A particle in a wavy disc with the harmonics 2 and 5

A hard wall follows (0.6ρ cos t, ρ sin t), with ρ = 1 − 0.15 cos 2t + 0.05 cos 5t. Bound the lowest eigenvalue λ of the continuum −∇² inside.

Bounds, including those on the sums u and v, are rounded outwards (lower ones down, upper ones up). Percentages come from the printed bounds.

The area is 0.6075π, so Faber–Krahn gives λ ≥ 9.519. In polar coordinates, these two sums solve −∇²ψ = k²ψ exactly, for k = 3.48 and 3.69:

u = J₀(3.48r) + 0.03 J₁(3.48r) cos θ − 1.1 J₂(3.48r) cos 2θ + 0.32 J₃(3.48r) cos 3θ + 0.2 J₄(3.48r) cos 4θ + 2 J₅(3.48r) cos 5θ
v = J₀(3.69r) + 0.05 J₁(3.69r) cos θ − J₂(3.69r) cos 2θ + 0.28 J₃(3.69r) cos 3θ + 0.01 J₄(3.69r) cos 4θ + 1.1 J₅(3.69r) cos 5θ

Along the part of the wall that symmetry doesn't repeat, with each term rounded to four decimals and left out if that gives zero:

t | r, θ | u on the wall | v on the wall
0° | 0.540, 0.0° | 0.2939 + 0.0174 − 0.3575 + 0.0353 + 0.0054 + 0.0105 = 0.0050 | 0.2282 + 0.0289 − 0.3512 + 0.0358 + 0.0003 + 0.0076 = −0.0504
15° | 0.560, 24.1° | 0.2525 + 0.0159 − 0.2508 + 0.0119 − 0.0007 − 0.0063 = 0.0225 | 0.1847 + 0.0261 − 0.2455 + 0.0120 − 0.0046 = −0.0273
30° | 0.636, 43.9° | 0.1034 + 0.0120 − 0.0168 − 0.0350 − 0.0097 − 0.0173 = 0.0366 | 0.0308 + 0.0191 − 0.0162 − 0.0351 − 0.0006 − 0.0124 = −0.0144
45° | 0.795, 59.0° | −0.1719 + 0.0065 + 0.2461 − 0.0853 − 0.0115 + 0.0260 = 0.0099 | −0.2373 + 0.0093 + 0.2280 − 0.0832 − 0.0007 + 0.0184 = −0.0655
60° | 1.008, 70.9° | −0.3813 + 0.0013 + 0.3955 − 0.1045 + 0.0097 + 0.1616 = 0.0823 | −0.4002 + 0.0007 + 0.3337 − 0.0969 + 0.0006 + 0.1112 = −0.0509
75° | 1.153, 80.9° | −0.3964 − 0.0003 + 0.3774 − 0.0634 + 0.0454 + 0.1908 = 0.1535 | −0.3687 − 0.0012 + 0.2801 − 0.0559 + 0.0026 + 0.1281 = −0.0150
90° | 1.150, 90.0° | −0.3970 + 0.4000 + 0.0563 = 0.0593 | −0.3702 + 0.2979 + 0.0032 = −0.0691
105° | 1.058, 99.1° | −0.3982 − 0.0003 + 0.4506 + 0.0600 + 0.0374 − 0.1398 = 0.0097 | −0.4017 + 0.0002 + 0.3673 + 0.0548 + 0.0021 − 0.0954 = −0.0727
120° | 0.962, 109.1° | −0.3546 − 0.0020 + 0.4099 + 0.0986 + 0.0085 − 0.1346 = 0.0258 | −0.3866 − 0.0019 + 0.3551 + 0.0926 + 0.0005 − 0.0932 = −0.0335
135° | 0.854, 121.0° | −0.2501 − 0.0054 + 0.2513 + 0.0971 − 0.0143 − 0.0352 = 0.0434 | −0.3067 − 0.0072 + 0.2283 + 0.0937 − 0.0009 − 0.0247 = −0.0175
150° | 0.698, 136.1° | −0.0130 − 0.0111 − 0.0184 + 0.0433 − 0.0134 + 0.0265 = 0.0139 | −0.0857 − 0.0172 − 0.0175 + 0.0430 − 0.0008 + 0.0189 = −0.0593
165° | 0.544, 155.9° | 0.2857 − 0.0159 − 0.2411 − 0.0110 − 0.0006 + 0.0055 = 0.0226 | 0.2195 − 0.0263 − 0.2366 − 0.0111 + 0.0040 = −0.0505
180° | 0.480, 180.0° | 0.4151 − 0.0173 − 0.3019 − 0.0260 + 0.0035 − 0.0060 = 0.0674 | 0.3567 − 0.0290 − 0.2992 − 0.0265 + 0.0002 − 0.0044 = −0.0022

A fine grid with a bound on the second derivative proves u ≥ 0.0044 and v ≤ −0.0020 on the whole wall. As v(0) = 1, a nodal domain of v lies inside, so λ ≤ 3.69² = 13.6161. If u were negative somewhere inside, that nodal domain would have the level 3.48², and so by Faber–Krahn an area of at least 0.4775π. For r ≤ 0.4, |Jₘ(x)| ≤ (x/2)ᵐ/m! gives u ≥ J₀(1.392) − 0.310 > 0. The remaining area 0.4475π is too small. So u is positive, and by Barta λ ≥ 3.48² = 12.1104. Linear programs for the coefficients, which must leave a margin for the gaps in the grid, give:

highest order | lower | upper | gap/upper | time
0 | 4.23 | none found | – | 0.2 s
1 | 4.37 | none found | – | 0.3 s
2 | 11.3 | 14.2 | 20% | 0.4 s
4 | 11.5 | 14.0 | 18% | 0.5 s
7 | 12.49 | 13.02 | 4.1% | 0.7 s
11 | 12.63 | 12.87 | 1.9% | 0.7 s
17 | 12.68 | 12.83 | 1.2% | 1.2 s

The best lower bound, 12.68, beats Faber–Krahn by 33%.